Finite-size gap criteria for a qutrit chain with a matrix-product ground state

On an infinite chain with the states |0⟩, |1⟩, |2⟩, Ω has amplitudes ⋯A(s₁)A(s₂)⋯, where
A(0) = [[2,−2], [−1,0]]
A(1) = [[1,−1], [1,3]]
A(2) = [[2,3], [−2,2]]
In H = Σhᵢ, each h projects 2 adjacent sites on the kernel of their density matrix in Ω. Bound the bulk gap Δ.

All bounds are rounded outwards (lower ones down, upper ones up). The percentage width comes from the printed bounds, as does the percentage after “at least”, which is rounded down.

The entries of A(s₁)A(s₂) give the 2-site states that occur in Ω:
(1,1): 6|00⟩ + 8|02⟩ + 3|10⟩ + 4|12⟩ + |20⟩ + 5|21⟩ − 2|22⟩
(1,2): −4|00⟩ − 8|01⟩ + 2|02⟩ − 2|10⟩ − 4|11⟩ + |12⟩ − 4|20⟩ + 7|21⟩ + 12|22⟩
(2,1): −2|00⟩ − |01⟩ − 2|02⟩ − |10⟩ + 4|11⟩ − 4|12⟩ − 6|20⟩ − 8|22⟩
(2,2): 2|00⟩ + |01⟩ − 3|02⟩ − 2|10⟩ + 8|11⟩ + 9|12⟩ + 4|20⟩ + 8|21⟩ − 2|22⟩
They span 4 of 9 dimensions. Products of length 2 span all 2×2 matrices and 3 sites have exactly 4 zero-energy states. So on any longer stretch those differ only by their end indices, and Ω is the infinite chain's only one. The range of h is the orthogonal complement, spanned by these vectors:
2|00⟩ + 3|01⟩ − |02⟩ − 3|10⟩ − 2|11⟩ − 4|12⟩ + |20⟩ + 4|21⟩
5|00⟩ − 4|01⟩ − 4|02⟩ + 2|10⟩ − |11⟩ + 2|12⟩ − 2|20⟩ − 2|21⟩
|00⟩ − |01⟩ + 3|02⟩ − |10⟩ + 6|11⟩ − |20⟩ − 4|21⟩ + 3|22⟩
2|00⟩ + 4|01⟩ − 3|02⟩ − 4|11⟩ + 3|12⟩ − 5|20⟩ + |21⟩
|00⟩ + |01⟩ − 3|02⟩ + 9|10⟩ + 3|11⟩ − 3|20⟩ + 3|22⟩

H² is H plus anticommutators, and only those of overlapping terms can be negative. Projectors obey {h₁,h₂} ≥ −c(h₁ + h₂), where c² is the largest eigenvalue x < 1 of h₁h₂. Its distinct blocks with such an x above 0:
On the 27 states connected to |000⟩ h₁ and h₂ have ranks 15 and 15; x = 0.510
So c ≤ 0.715: H² ≥ (1 − 2c)H has coefficient −0.43 and fails.

Finite-size criteria. Let εₘ be the least nonzero level of m consecutive terms. Here ε₅ ≥ 0.1787, so for weights wⱼ the translates of (Σwⱼhⱼ)² sum to at least ε₅(Σwⱼ)²H/5, by Cauchy–Schwarz. That sum counts the products of terms n apart with weight qₙ = Σwⱼwⱼ₊ₙ. Compared with q₁H², it lacks only products of commuting terms, which are ≥ 0, and h² = h bounds its excess.
Knabe's flat weights: w = (1, 1, 1, 1, 1), q = (5, 4, 3, 2, 1), so 4H² + H ≥ (5²/5)·0.1787H, which is empty unless ε₅ > 1/5.
Gosset and Mozgunov's j(m + 1 − j): w = (5, 8, 9, 8, 5), q = (259, 224, 154, 80, 25), so 224H² + 35H ≥ (35²/5)·0.1787H, and Δ ≥ 0.0392.

The transfer map E(X) = ΣA(s)XA(s)ᵀ is [[9,1,1,14], [−5,7,−5,3], [−5,−5,7,3], [6,−1,−1,13]] on X₁₁,X₁₂,X₂₁,X₂₂. From (x − 12)(x³ − 24x² + 93x − 426) = 0 its top eigenvalue is λ = 20.47, with left eigenvector L = [[1,−0.04530], [−0.04530,1.837]] and right R = [[1,−0.1344], [−0.1344,0.8388]]. The next in modulus is 12, so the correlation length is 1.87.

One site has density matrix [[0.200,0.0638,0.0635], [0.0638,0.316,0.109], [0.0635,0.109,0.484]]. A single mode Σₓe^(ikx)(Oₓ − ⟨O⟩)Ω is orthogonal to Ω, so Δ is at most its energy f/S, where f and S are the Fourier sums over all x of ⟨O₀†HOₓ⟩ and of the connected Cₓ = ⟨O₀†Oₓ⟩. Cₓ and S come from unrounded values:
O | ⟨O⟩ | C₀, C₁, C₂ | f | k | S | Δ ≤
|0⟩⟨0| | 0.200 | 0.160, 0.0283, 0.0120 | 0.172 − 0.00919 cos k | 0 | 0.241 | 0.676
|0⟩⟨1| | 0.0638 | 0.311, 0.00980, 0.00668 | 0.393 − 0.0536 cos k | 0 | 0.334 | 1.02
|0⟩⟨2| | 0.0635 | 0.480, 0.00350, 0.00299 | 0.552 − 0.0675 cos k | 0 | 0.527 | 0.920
|1⟩⟨0| | 0.0638 | 0.196, 0.00980, 0.00668 | 0.2819 − 0.02112 cos k | 0 | 0.2192 | 1.19
|1⟩⟨1| | 0.316 | 0.216, 0.0199, 0.0146 | 0.2864 − 0.001693 cos k | 0 | 0.2869 | 0.993
|1⟩⟨2| | 0.109 | 0.472, 0.118, 0.0603 | 0.5643 + 0.01367 cos k | 0 | 1.019 | 0.568
|2⟩⟨0| | 0.0635 | 0.196, 0.00350, 0.00299 | 0.144 − 0.0444 cos k | 0 | 0.243 | 0.410
|2⟩⟨1| | 0.109 | 0.304, 0.118, 0.0603 | 0.202 − 0.0179 cos k | 0 | 0.850 | 0.217
|2⟩⟨2| | 0.484 | 0.250, −0.00420, 0.000574 | 0.352 − 0.0493 cos k | 0 | 0.243 | 1.25
Optimizing a plane wave of one tensor B that replaces the A's on 1, 2, 3, 4, 5 sites (8, 24, 72, 216, 648 parameters, 2 s) gives Δ ≤ 0.1084, 0.1016, 0.1012, 0.1011, 0.1011 at k = 0.

The lower bounds from each length follow, except Knabe's, which is never positive. A semidefinite program also finds a γ for which H² − γH splits into positive m-term pieces and positive distant products, so Δ ≥ γ.
m | largest matrix | εₘ ≥ | Gosset–Mozgunov | unknowns in the program | γ | seconds
2 | 27 | 0.2859 | none | 15 | fails (≈ −0.22) | 0.01
3 | 81 | 0.2460 | none | 276 | 0.0898 | 0.1
4 | 243 | 0.2084 | 0.01 | 3003 | 0.1000 | 8
5 | 729 | 0.1787 | 0.0392 | – | not run | 0.5

So 0.1000 ≤ Δ ≤ 0.1011, a width of 1.1% of the upper bound. The level ε₅ exceeds Δ by at least 76%.

Multiplying A(2) by t and rebuilding h gives these brackets, from γ on 3 terms and B on 4 sites:
t | correlation length | Δ
1/3 | 1.80 | 0.0522 to 0.0669
1/2 | 1.55 | 0.133 to 0.147
1 | 1.87 | 0.0898 to 0.102
2 | 5.55 | 0 to 0.00475
3 | 11.7 | 0 to 0.000399